Dicke model of 50 qubits

N = 50 qubits with Pauli matrices X, Y, Z couple to an untruncated mode through q = a + a† and y = ΣXᵢ/√N. In units of a's quantum,
H = a†a + 2ΣZᵢ + 0.5qy.
Enclose the ground energy E over all spin sectors, and ⟨q²⟩.

Bounds and percentage ranges are rounded outwards (lower ends down, upper ends up). Gaps and percentage errors come from the printed numbers.

With |A|² = A†A, a†a = |a − a†|²/4 + q²/4 − 1/2, so the commuting coordinates x = (q, y) have the potential xᵀKx/4, with K = [1, 1; 1, 0]. The qubits' splitting is Δ = 4. If their total spin were an oscillator (Holstein–Primakoff), the squared frequencies would be the eigenvalues of diag(1, 4)(K + diag(0, 4)), so z² − 17z + 12 = 0 and z ≈ 0.738, 16.3. The unrounded roots estimate E as (Σ√z − 5)/2 − 100 ≈ −100.054177. A product state with ⟨X⟩ = 0, and each mode in its best Gaussian state, gives E ≤ −100.000000. Ritz's method on 3321 permutation-symmetric states about it gives E ≤ −100.054130, a gain of C ≈ 0.0541.

From below, subtract |A|²/4 for one operator A on each mode and each qubit, as if the ground state were a Gaussian in x.
For a: A = (a − a†) + 0.912q + 0.205y. Its commutator leaves (0.912 − 1)/2 = −0.044.
For a qubit: A = −icY + 2.001(X − y/√50) + (0.409q + 1.99y)/√50. Its own X has the weight 2.001 + (1.99 − 2.001)/50 = 2.00078, so c = 4/2.00078 ≈ 1.9992203 makes the commutator supply 2Z. In the sum over the group, Σ(X − y/√N)² = N − y² and its cross terms cancel, so the group costs 50(c² + 2.001²)/4 ≤ 100.011036.
Let W's rows be the linear forms in x that end each A. What is left of K is
K + diag(0, 2.001²) − WᵀW = [0.000975, −0.00087; −0.00087, 0.001876].
That is positive semidefinite, with the nonzero pivots 9.8e-4, 0.0011, so E ≥ −0.044 − 100.011036 = −100.055036.

With more digits, and with parts of W left out:
restriction | lower bound | gap/C | time
no x in the mode's A (adiabatic) | −100.501 | 8.3 | 10 ms
W diagonal | −100.616 | 10 | 9 ms
no q in the qubits' A | −100.268 | 4.0 | 8 ms
no y in the mode's A | −100.067 | 0.24 | 8 ms
no restriction | −100.054157 | 5.0e-4 | 10 ms
The oscillator estimate is too low by 0.036% to 0.087% of C.

Re-optimized squares give H + 0.002q² ≥ −100.051866 and H − 0.002q² ≥ −100.05646. Subtracting E ≤ −100.05413 and dividing shows 1.132 ≤ ⟨q²⟩ ≤ 1.165 in the ground state, where a's vacuum has 1.

With one thing changed, and C taken afresh in each row:
change | product state's energy (⟨X⟩ = 0) | oscillator estimate | E | gap/C
mode–qubit couplings × 0.25 | −100.0000000 | −100.0031393 | [−100.0031410, −100.0031391] | 6.1e-4
× 0.5 | −100.0000000 | −100.0127341 | [−100.0127355, −100.0127319] | 2.8e-4
× 0.75 | −100.0000000 | −100.0293625 | [−100.0293592, −100.0293501] | 3.1e-4
× 1.5 | −100.00000 | −100.13931 | [−100.13911, −100.13887] | 0.0017
× 2 | −100.000 | −100.438 | [−100.390, −100.373] | 0.046
each N × 4 | −400.000000 | −400.054177 | [−400.054179, −400.054165] | 2.6e-4
each N × 20 | −2000.000000 | −2000.054177 | [−2000.054203, −2000.054174] | 5.4e-4